A local average in the hard-core lattice gas on the hyperoctagon lattice

The infinite hyperoctagon lattice has sites A, B, C and D in each cell (x,y,z). The bonds are A–B, A–C(1,0,0), A–D(0,0,−1), B–C, B–D, C–D(0,1,0) and their translates, where a bare letter means cell 0. Each site holds n = 0 or 1 particles. The Boltzmann weight has a factor (1 − nᵢnⱼ) for each bond. Bound ⟨nᵢ⟩ on site B, averaged over the lattice's symmetries, in any periodic Gibbs state.

Bounds are rounded outwards (lower ones down, upper ones up), and the gaps between them come from the printed numbers.

Averaging over lattice symmetries keeps a state Gibbs. In a Gibbs state any finite set of free sites has Boltzmann probabilities given its boundary (the Dobrushin–Lanford–Ruelle equations), but the boundary's distribution is unknown. So any quantity's average lies between its least and greatest conditional mean, and terms that average to zero by symmetry may be added to it first. The tables give these conditional means, with one boundary state for each distinct row of means, and in each ⟨X⟩ is the wanted average. Boundary states that break an exclusion, or leave the free sites no allowed state, cannot occur and are left out.

Let site 0 = A be free, with the boundary 1 = B, 2 = C(1,0,0), 3 = D(0,0,−1). Take X = n₀ and Y = (n₁ + n₂ + n₃)/3. By symmetry ⟨X⟩ = ⟨Y⟩.
boundary | odds 0:1 | X | Y | X − (3/5)(X − Y) | X − (1/3)(X − Y)
000 | 1:1 | 1/2 | 0 | 1/5 | 1/3
001 | 1:0 | 0 | 1/3 | 1/5 | 0.111
011 | 1:0 | 0 | 2/3 | 0.400 | 0.222
111 | 1:0 | 0 | 1 | 0.600 | 1/3
X − (3/5)(X − Y) is least at 000 and 001, so ⟨X⟩ ≥ 1/5. X − (1/3)(X − Y) is greatest at 000 and 111, so ⟨X⟩ ≤ 1/3.

Let sites 0 = A and 1 = B be free, with the boundary 2 = C(1,0,0), 3 = D(0,0,−1), 4 = C, 5 = D. Take X = (n₀ + n₁)/2, Y = (n₂ + n₃ + n₄ + n₅)/4, V = (n₀n₄ + n₀n₅ + n₁n₂ + n₁n₃)/4 and W = (n₂n₃ + n₄n₅)/2. By symmetry ⟨X⟩ = ⟨Y⟩ and ⟨V⟩ = ⟨W⟩.
boundary | odds 00:01:10 | X | Y | V | W | X − (2/5)(X − Y) + (1/5)(V − W) | X − (1/5)(X − Y) + (2/15)(V − W)
0000 | 1:1:1 | 1/3 | 0 | 0 | 0 | 1/5 | 4/15
0001 | 1:0:1 | 1/4 | 1/4 | 1/8 | 0 | 0.275 | 4/15
0011 | 1:0:1 | 1/4 | 1/2 | 1/4 | 1/2 | 0.300 | 4/15
0101 | 1:0:0 | 0 | 1/2 | 0 | 0 | 1/5 | 0.100
0111 | 1:0:0 | 0 | 3/4 | 0 | 1/2 | 1/5 | 0.083
1111 | 1:0:0 | 0 | 1 | 0 | 1 | 1/5 | 0.067
X − (2/5)(X − Y) + (1/5)(V − W) is least at 0000, 0101 and two other rows, so ⟨X⟩ ≥ 1/5. X − (1/5)(X − Y) + (2/15)(V − W) is greatest at 0000, 0001 and 0011, so ⟨X⟩ ≤ 4/15.

Let sites 0 = A, 1 = B and 2 = C be free, with the boundary 3 = C(1,0,0), 4 = D(0,0,−1), 5 = D, 6 = A(−1,0,0), 7 = D(0,1,0). Take X = (n₀ + n₂)/2, Y = (n₁ + n₃ + n₄ + n₅ + n₆ + n₇)/6, V = n₁ and W = n₅. By symmetry ⟨X⟩ = ⟨Y⟩, ⟨X⟩ = ⟨V⟩ and ⟨X⟩ = ⟨W⟩.
boundary | odds 000:001:010:100:101 | X | Y | V | W | X − (6/7)(X − Y) + (3/14)(X − V) + (3/14)(X − W) | X − (8/15)(X − V) − (1/15)(X − W)
00000 | 1:1:1:1:1 | 2/5 | 1/30 | 1/5 | 0 | 3/14 | 4/15
00001 | 1:0:1:1:0 | 1/6 | 2/9 | 1/3 | 0 | 3/14 | 0.244
00011 | 1:0:1:1:0 | 1/6 | 7/18 | 1/3 | 0 | 0.357 | 0.244
00100 | 1:1:0:1:1 | 1/2 | 1/6 | 0 | 1 | 3/14 | 4/15
00101 | 1:0:0:1:0 | 1/4 | 1/3 | 0 | 1 | 3/14 | 0.167
00111 | 1:0:0:1:0 | 1/4 | 1/2 | 0 | 1 | 0.357 | 0.167
01001 | 1:0:1:0:0 | 0 | 5/12 | 1/2 | 0 | 0.250 | 4/15
01011 | 1:0:1:0:0 | 0 | 7/12 | 1/2 | 0 | 0.393 | 4/15
01101 | 1:0:0:0:0 | 0 | 1/2 | 0 | 1 | 3/14 | 0.067
01111 | 1:0:0:0:0 | 0 | 2/3 | 0 | 1 | 0.357 | 0.067
11011 | 1:0:1:0:0 | 0 | 3/4 | 1/2 | 0 | 0.536 | 4/15
11111 | 1:0:0:0:0 | 0 | 5/6 | 0 | 1 | 0.500 | 0.067
X − (6/7)(X − Y) + (3/14)(X − V) + (3/14)(X − W) is least at 00000, 00001 and three other rows, so ⟨X⟩ ≥ 3/14. X − (8/15)(X − V) − (1/15)(X − W) is greatest at 00000, 00100 and three other rows, so ⟨X⟩ ≤ 4/15.

Using every such identity gives a linear program for the boundary states' probabilities. Each row below adds one set of free sites, which replaces any that it contains. Gaps are relative to |⟨nᵢ⟩|, which is 0.241 at the last row's midpoint.
region added | unknowns | ⟨nᵢ⟩ ≥ | ⟨nᵢ⟩ ≤ | gap | time
each single site | 4 | 0.200 | 0.334 | 56% | <0.01 s
A, B | 7 | 0.200 | 0.267 | 28% | <0.01 s
A, B, C | 20 | 0.229 | 0.267 | 16% | 0.02 s
A, B, C, D | 16 | 0.234 | 0.267 | 14% | 0.01 s
A, B, A(1,0,0), B(1,0,0), C(1,0,0) | 88 | 0.235 | 0.258 | 9.5% | 0.07 s
C(0,−1,0), A, B, C, D, A(0,0,1) | 148 | 0.236 | 0.247 | 4.6% | 0.1 s
A, B, C, D, C(1,0,0), D(0,1,0), A(0,0,1) | 324 | 0.2369 | 0.2468 | 4.1% | 0.9 s
A, B, D, A(1,0,0), B(1,0,0), C(1,0,0), A(0,0,1), B(0,0,1) | 780 | 0.2373 | 0.2443 | 2.9% | 4 s
C(0,−1,−1), D(0,0,−1), A, B, C, D(0,1,0), A(0,1,1), B(0,1,1), C(0,1,1) | 1,836 | 0.2389 | 0.2435 | 1.9% | 25 s

In row 6, the range is [0.166, 0.334] from one region and its own symmetries alone, [0.233, 0.258] with identities between single sites and [0.236, 0.247] with those between pairs. The largest shifts, in total variation, that each neighbour alone can cause in a site's distribution sum to as much as 3×1/2 = 1.50, so Dobrushin's criterion does not apply. With an added weight w^(nᵢ) for each site, row 6 gives [0.220, 0.228] at w = 4/5, [0.227, 0.235] at w = 7/8, [0.245, 0.259] at w = 8/7 and [0.250, 0.267] at w = 5/4.